Which of these steps are valid? Checking proposed lower bounds for the ¹D energy of Sc¹⁷⁺

In Sc¹⁷⁺, N = 4 electrons move around a fixed nucleus of charge Z = 21. In atomic units their nonrelativistic Hamiltonian is H = Σ h_i + Σ 1/r_ij, with h = −½∇² − Z/r and the second sum over the 6 pairs. We bound E, the lowest energy with total spin S = 0, orbital angular momentum L = 2 and even parity, in the continuum and not just in a basis set. H conserves those and the z components of S and L, so we fix them all. States and levels of H always mean those of this sector. Working is shown rounded, but the final bounds have been verified in interval arithmetic from the exact integrals. Bounds on E are rounded outwards, and other bounds may be too. Some working uses unrounded values, so its last digits may not match, and a number printed as zero may only be small.

Shells and pairs
The levels of h are −Z²/2n², which is −220.5 for the K shell (1s) and −55.125 for the L shell (2s and 2p). Call everything orthogonal to them external, or X. There h ≥ −Z²/18 = −24.50. The lowest occupation of the shells is K²L², with a one-electron energy of −(5/4)Z² = −551.25. Its only ¹D term comes from the configuration 1s² 2p². Call it Φ. Here are the hydrogenic pair states, with the mean number of pairs that Φ has in each.
pair | number | ⟨r₁₂⟩ | ⟨1/r₁₂⟩
1s² ¹S | 1 | 0.1042 | 13.12
1s2s ¹S | 0 | 0.2938 | 4.868
1s2s ³S | 0 | 0.2982 | 3.947
1s2p ¹P° | 1 | 0.2433 | 5.457
1s2p ³P° | 3 | 0.2563 | 4.740
2p² ¹D | 1 | 0.3364 | 3.888

The upper bound
Summed over the pairs, the repulsion is 13.12 + 5.457 + 3·4.740 + 3.888 = 36.69, so the hydrogenic state has the energy −514.56. With Z − q in place of Z in its orbitals, it has −(5/4)(Z² − q²) + 1.747(Z − q). That is least at q = 0.699, and gives E ≤ −515.16. Hydrogenic orbitals with the separate charges 20.6 for 1s and 19 for 2p give E ≤ −515.70.

A valid lower bound to start from
Bazley's inequality says that 1/r₁₂ ≥ Π(Π r₁₂ Π)⁻¹Π for any projector Π on pair states. For each pair we may choose Π according to where the other electrons are, since that commutes with everything that acts on the pair. Take Π to project on the KK, KL or LL pair states, whichever makes the number of K electrons 2. The resulting Hamiltonian conserves the occupation of the shells. With two K electrons, each pair within the K and L shells keeps a repulsion of 1/⟨r₁₂⟩. All other pairs keep nothing.

Φ keeps a repulsion of 9.600 + 4.111 + 3·3.902 + 2.973 = 28.39, which gives an energy of −522.86. Each other occupation that occurs in the sector has a floor under its energy.
occupation | one-electron energy ≥ | lowest term | repulsion kept | floor
K²LX | −520.62 | 1s² 2s ²S | 16.33 | −504.29
K²X² | −490.00 | 1s² ¹S | 9.60 | −480.40
Of the remaining occupations that symmetry doesn't rule out, KL³ has the lowest floor, −385.88.
So −522.86 ≤ E ≤ −515.70. Here, as exercises, are some proposals for other steps that a proof might take. We set them knowing the answers, and any of them may be wrong on purpose. An operator inequality has to hold in every state, so one test function can refute it, but only an argument can confirm it.

Proposal 1
For the pair state ψ = 1s2p ³P°, use 1/r₁₂ ≥ w|ψ⟩⟨ψ| with w = (7/10)⟨1/r₁₂⟩.
Check: Here w = (7/10)·4.740 = 3.32. The sharpest test is the function f = r₁₂ψ, for which the left side is ⟨f|1/r₁₂|f⟩ = ⟨r₁₂⟩ = 0.256 and the right side is w⟨r₁₂⟩² = 0.218. So the step is valid, and follows from Bazley's inequality, which keeps 1/0.2563 = 3.90.

Proposal 2
Use the screened 2p orbitals of charge 19, with projector p, in place of the hydrogenic ones. For l = 1, bound the one-electron operator by h ≥ −55.98p − 35(1 − p).
Check: In the screened orbital itself ⟨h⟩ = −54.62, so no harm shows there. But h couples it to other orbitals. Its squared overlap with the true 2p is [4·19·21/40²]⁵ = 0.9876. In the true orbital the left side is −55.12, and the right side is −55.98·0.9876 − 35·0.0124 = −55.72. To find a valid coefficient, note that h + 35 has one negative level with l = 1, and that the next level of h is −24.50. So the mean of its inverse in the screened orbital is at most G = −0.9876/20.12 + 0.0124/10.50 = −0.04789. Since that is negative, h + 35 ≥ p/G. Any coefficient of p up to −35 + 1/G = −55.89 is therefore valid, and so is the step.

Proposal 3
Raise the floor under external p electrons. Count the p orbitals χ with radial part r² exp(−4.9r) along with the K and L shells. Then every p orbital orthogonal to all of these has ⟨h⟩ ≥ −14.3.
Check: Made orthogonal to 2p, χ has the weight 0.902 in 3p, at −24.5, and 0.096 in 4p, at −13.8. The combination of those two that is orthogonal to χ has ⟨h⟩ = −(0.096·24.5 + 0.902·13.8)/0.998 = −14.8. So the step is false. In the other direction, an orbital orthogonal to χ has a weight of at most 1 − 0.902 in 3p, and the rest is at −13.8 or above. So ⟨h⟩ ≥ −14.9 is valid.

Proposal 4
Turn a pair term into a one-electron term. If there are n L electrons, the number of pairs among them is at least 2n − 2.
Check: There are n(n − 1)/2 pairs. In Φ that is 1, against 2. Completing the square for any real n would need the constant 2.5²/2 = 3.125. But n is a whole number, and 2n − n(n − 1)/2 is then at most 3, which it reaches at n = 2. So the step is false.

Proposal 5
Let the pair state ψ = 1s2p ¹P° keep more, at the price of an attraction in every other pair state: 1/r₁₂ ≥ 5.05|ψ⟩⟨ψ| − κ(1 − |ψ⟩⟨ψ|), with κ = 40.
Check: This gives up 5.457 − 5.05 = 0.407 in ψ. Test it on f = [1 + c(r₁₂ − ⟨r₁₂⟩)]ψ, which keeps the electrons further apart and has ⟨ψ|f⟩ = 1. With u = ⟨r₁₂⟩⟨1/r₁₂⟩ − 1 = 0.327, its repulsion is ⟨1/r₁₂⟩ − 2cu + c²u⟨r₁₂⟩, and its weight outside ψ is c² times the variance of r₁₂, which is 0.0131. At the worst c, 0.541, we find that ψ must give up at least 0.327²/(0.327·0.243 + 40·0.0131) = 0.177. The step passes that test, but a test is no proof. For a sufficient condition, the Schur complement shows that it is enough to give up 1/(1/Δ + κ/σ²), where Δ = ⟨1/r₁₂⟩ − 1/⟨r₁₂⟩ = 1.35 and σ² = 19.5 is the variance of 1/r₁₂. That comes to 0.358, so the step is valid.

Proposal 6
The same floors, taken over all terms, show that the ground-state energy of Sc¹⁸⁺ is at least −479.80. Another electron only adds repulsion, so E is at least that too.
Check: It adds attraction as well. Our trial state has −515.70, which is lower, so the step is false. For ground states the inequality runs the other way, since the new electron can go to infinity.

Proposal 7
Give both ψ = 1s² ¹S and the excited pair ψ′ = 1s2s ¹S some repulsion, with 1/r₁₂ ≥ 7.43|ψ⟩⟨ψ| + 2.9|ψ′⟩⟨ψ′|.
Check: The mean distances are 0.1042 and 0.2938, whose inverses are 9.60 and 3.40, so each term would be valid alone. But the two states have the same symmetry, and r₁₂ has an element of size 0.0303 between them. The sum is valid exactly if the 2 × 2 matrix of r₁₂ is at most diag(1/7.43, 1/2.9). The diagonal margins are 0.0304 and 0.0510, and their geometric mean, 0.0394, has to be at least that element. So the step is valid. The second coefficient could go up to 3.08.